Electron capture from hydrogen (n = 1) into Ti²¹⁺ (n = 14)

An electron in ℝ³ has H = −½Δ − 22/r_A − 1/r_B in atomic units, with A and B fixed R apart. In ξ = (r_A+r_B)/R and η = (r_B−r_A)/R, the level 14rσ of TiH²²⁺ has axial angular momentum m = 0, no node in ξ and 13 nodes in η, and 15tσ has one more in η (the names are those of the united atom). How close do their energies E come for 25 ≤ R ≤ 35?

Bounds are rounded outwards (lower ones down, upper ones up). Percentages and the tables' bounds on the gap come from the printed numbers.

A's n = 14 parabolic state with n₁ = 0, n₂ = 13 has E ≈ −121/98 − 1/R − 273/(22R²) − 165.8/R³, and B's n = 1 state with n₂ = 0 has E ≈ −1/2 − 22/R. To order 1/R these uncertified curves meet at 21/(36/49) = 28.6, and with all their terms at 27.7. Their combinations have 13 + 0 = 13 or 14 nodes in η.

With E = −2p²/R², 2r_Ar_B(H−E) is the sum of X = −∂(ξ²−1)∂ + p²(ξ²−1) − 23Rξ on ξ > 1 and Y = −∂(1−η²)∂ + p²(1−η²) − 21Rη on |η| < 1. Both levels use X's lowest eigenvalue α, with Y's 14th or 15th β. Those never coincide, so 14rσ and 15tσ can't cross. As α + β grows with p and vanishes at a level, the level is above a trial energy exactly when α + β > 0 there. On Laguerre and Legendre series, X and Y are diagonal plus a sum of squares. Dropping the squares beyond a cut gives exact floors under α and β, and zeroing the coefficients beyond it gives ceilings.
At R = 27.41 and p = 22.14, 14rσ has α ≤ −602.20 and β ≤ 602.19, so α + β ≤ −0.01, and 15tσ has α ≥ −602.21 and β ≥ 602.27, so α + β ≥ 0.06. In Y, 490.2(1−η²) − 575.6η crests at η = −0.59 with the value 659.2, 57.0 above 14rσ's β ≈ 602.2, so the electron has to tunnel from B to A.

At 27.41, cuts at N Laguerre and L Legendre terms give:
N | L | 14rσ | 15tσ | apart by at least | time
3 | 29 | [−2.88, −1.30] | [−2.33, −1.17] | overlap | 30 ms
3 | 32 | [−1.75, −1.30] | [−1.51, −1.24] | overlap | 30 ms
3 | 35 | [−1.340, −1.304] | [−1.339, −1.293] | overlap | 40 ms
4 | 38 | [−1.3070, −1.3048] | [−1.3048, −1.3039] | overlap | 40 ms
4 | 41 | [−1.30514, −1.30501] | [−1.30449, −1.30436] | 0.00052 | 40 ms
5 | 45 | [−1.305028, −1.305026] | [−1.304371, −1.304368] | 0.000655 | 40 ms

From 25 to 35 the two trade places. The last column has each one's probability (uncertified) of being on B's side of the crest in Y's potential.
R | 14rσ | 15tσ | gap ≤ | on B
25 | [−1.384, −1.383] | [−1.321, −1.320] | 0.064 | >0.99, <0.01
27.35 | [−1.3066, −1.3065] | [−1.3050, −1.3049] | 0.0017 | 0.95, 0.05
27.39 | [−1.30545, −1.30544] | [−1.30465, −1.30464] | 0.00081 | 0.78, 0.22
27.41 | [−1.3050262, −1.3050261] | [−1.3043689, −1.3043688] | 0.000658 | 0.46, 0.54
27.43 | [−1.30477, −1.30476] | [−1.30394, −1.30393] | 0.00084 | 0.18, 0.82
27.5 | [−1.3043, −1.3042] | [−1.3020, −1.3019] | 0.0024 | 0.02, 0.98
35 | [−1.28, −1.27] | [−1.13, −1.12] | 0.16 | <0.01, >0.99

A table says nothing between its rows, but the product RE falls as R grows, by the virial theorem. So on a stretch [x, y] the gap is at least (y × 15tσ's floor at y − x × 14rσ's ceiling at x)/y. For instance,
on [31.6, 35], (31.6×1.28 − 35×1.13)/35 ≥ 0.0256;
on [29.7, 31.6], (29.7×1.294 − 31.6×1.198)/31.6 ≥ 0.0181;
on [28.7, 29.7], (28.7×1.298 − 29.7×1.243)/29.7 ≥ 0.0112;
on [27.4116, 27.4185], (27.4116×1.30499 − 27.4185×1.3042)/27.4185 ≥ 0.000461;
on [27.4051, 27.4116], (27.4051×1.30511 − 27.4116×1.30434)/27.4116 ≥ 0.000460;
on [27.3978, 27.4051], (27.3978×1.30526 − 27.4051×1.30446)/27.4051 ≥ 0.000452;
on [25.71, 26.58], (25.71×1.358 − 26.58×1.31)/26.58 ≥ 0.00355;
on [25, 25.71], (25×1.383 − 25.71×1.315)/25.71 ≥ 0.0298.
24 stretches prove a gap of at least 0.000400, 38 stretches (2.3 s) prove 0.000600, and 68 stretches (3.0 s) prove 0.000645. So the least gap is in [0.000645, 0.000658], which fixes it to 2.0%; its top end is 0.13% of hydrogen's n = 1 binding energy.

The slopes of the two series differ by 21/R² − 24.8/R³ − 497/R⁴ = 0.0259 at R = 27.4. With that, Landau–Zener theory (no bound) gives even odds of capture in one passage at the radial speed π(0.000658)²/(2 ln 2 × 0.0259) = 3.8×10⁻⁵.